Stretching zero-point energy of thioformaldehyde

Consider the 3 bonds of thioformaldehyde (SMILES C=S), leaving out all other motion: 1 is C–S (1.606 Å, a = 1.74 Å⁻¹); 2 and 3 are C–H (1.088 Å, a = 1.97 Å⁻¹). With Δrᵢ a bond's extension and aᵢ its Morse parameter, let xᵢ = aᵢΔrᵢ ∈ ℝ, pᵢ = −i∂/∂xᵢ and yᵢ = 1 − exp(−xᵢ). Wilson's kinetic matrix and B3LYP/def2-TZVPP force constants, rounded and without couplings under 0.4%, give symmetric matrices g and f. In cm⁻¹, H = p·gp + y·fy, with

p·gp = 5.85p₁² + 70.4(p₂² + p₃²) − 5.1(p₁p₂ + p₁p₃) − 4.7p₂p₃,
y·fy = 57700y₁² + 34500(y₂² + y₃²) + 2500(y₁y₂ + y₁y₃) + 670y₂y₃.

Bound its lowest eigenvalue E. All claims are about this model, not about experiment.

Bounds, including any figure marked "at least", are rounded outwards (lower ones down, upper ones up); within lower bounds, ε and d·η/2 are rounded up, and the bonds' energies down, while the full N is shrunk slightly. The percentages below come from the printed numbers.

Uncoupled, each bond would be a Morse oscillator with energy √(gᵢᵢfᵢᵢ) − gᵢᵢ/4, in all 579.524 + 2·1540.861 = 3661.246. Since |2gᵢⱼpᵢpⱼ| ≤ ε(gᵢᵢpᵢ² + gⱼⱼpⱼ²) for ε = |gᵢⱼ|/√(gᵢᵢgⱼⱼ), and likewise for f, paying for the cross terms leaves the shares (0.748, 0.84, 0.84) of the gᵢᵢ and (0.942, 0.961, 0.961) of the fᵢᵢ. So E ≥ 486.59 + 2·1385.43 = 3257.45, and with one quantum in bond 1 the next level is at least 4224.07.

Completing a square with any vector field F(x) gives p·gp ≥ div F − F·g⁻¹F. Take F = N(y − η) for a matrix N with diagonal d, so that div F = Σdᵢ(1 − yᵢ), and put η = f⁻¹d/2. What remains is a quadratic form, and

E ≥ tr N − d·η/2 whenever f − Nᵀg⁻¹N ⪰ 0.

For N = diag(483.4, 1481.6, 1481.6) that matrix has the pivots 16400, 2000, 1.71, and E ≥ 3446.6 − 32.13. The choice N = √(gf) makes the matrix vanish. Its trace is half the sum of the harmonic frequencies 1142.3, 3078.4, 3153.1, which before their rounding is at least 3686.883. It has d = (573.50, 1556.69, 1556.69) and η = (0.00401, 0.0222, 0.0222), whose unrounded values give d·η/2 ≤ 35.708. A rounded version that passes the test exactly is N = [573.49, −38.63, −38.63; −29.41, 1556.68, −19.85; −29.41, −19.85, 1556.68], which gives 3651.142.

From above, take the product of exp(−bᵢ(1 − mᵢ)xᵢ + bᵢyᵢ), with b = (99.31, 22.14, 22.14) and means ⟨y⟩ = m = (0.00407, 0.0222, 0.0222). Its energy is 1813.35 (kinetic) + 1812.99 (variances) + 35.74 (m·fm). Ritz's method multiplies it by polynomials in y. Each distance below is to the best opposite bound, 3651.21797 or 3651.21887, relative to the anharmonic correction 35.708.

method | bound | distance | time
N diagonal | ≥ 3414.47 | 663% | 20 ms
N full (9 entries) | ≥ 3651.175 | 0.12% | 4 ms
degree 0 (1 function) | ≤ 3662.1 | 30% | 20 ms
degree 2 (10 functions) | ≤ 3651.44 | 0.62% | 20 ms
degree 4 (35 functions) | ≤ 3651.2221 | 0.012% | 30 ms
degree 6 (84 functions) | ≤ 3651.21887 | 0.0025% | 30 ms

Temple's inequality, with the variance 0.5101 at degree 6 and the next level's bound 4224.07, gives E ≥ 3651.21797. That beats the full N. So 3651.21797 ≤ E ≤ 3651.21887 for thioformaldehyde, and the uncoupled value is too high by at least 10.

Forcing some entries of N to zero, and maximizing its trace again, shows what the 2 kinds of pair with the largest |NᵢⱼNⱼᵢ| are worth; the loss is the fall in the lower bound. Couplings are relative to the geometric mean of the diagonal, and the correlation of the y's is the Ritz state's.

pairs | bonds | in g | in f | correlation | loss
(1,2) (1,3) | C–S, C–H | −0.126 | 0.028 | −0.069 | 140
(2,3) | C–H, C–H | −0.033 | 0.010 | −0.021 | 38

For other masses, recalculate the full N, and the Ritz value at degree 6 with b and m adapted to the new g. A deuteron on bond 2 makes g₂₂ = 37.97 and 3242.064 ≤ E ≤ 3242.118.

Gaps and ratios use the printed bounds unless stated. Intermediate decimals and uncertified values are each rounded from full precision. The final lower bound is from Temple's inequality. The rounded N that is printed proves less.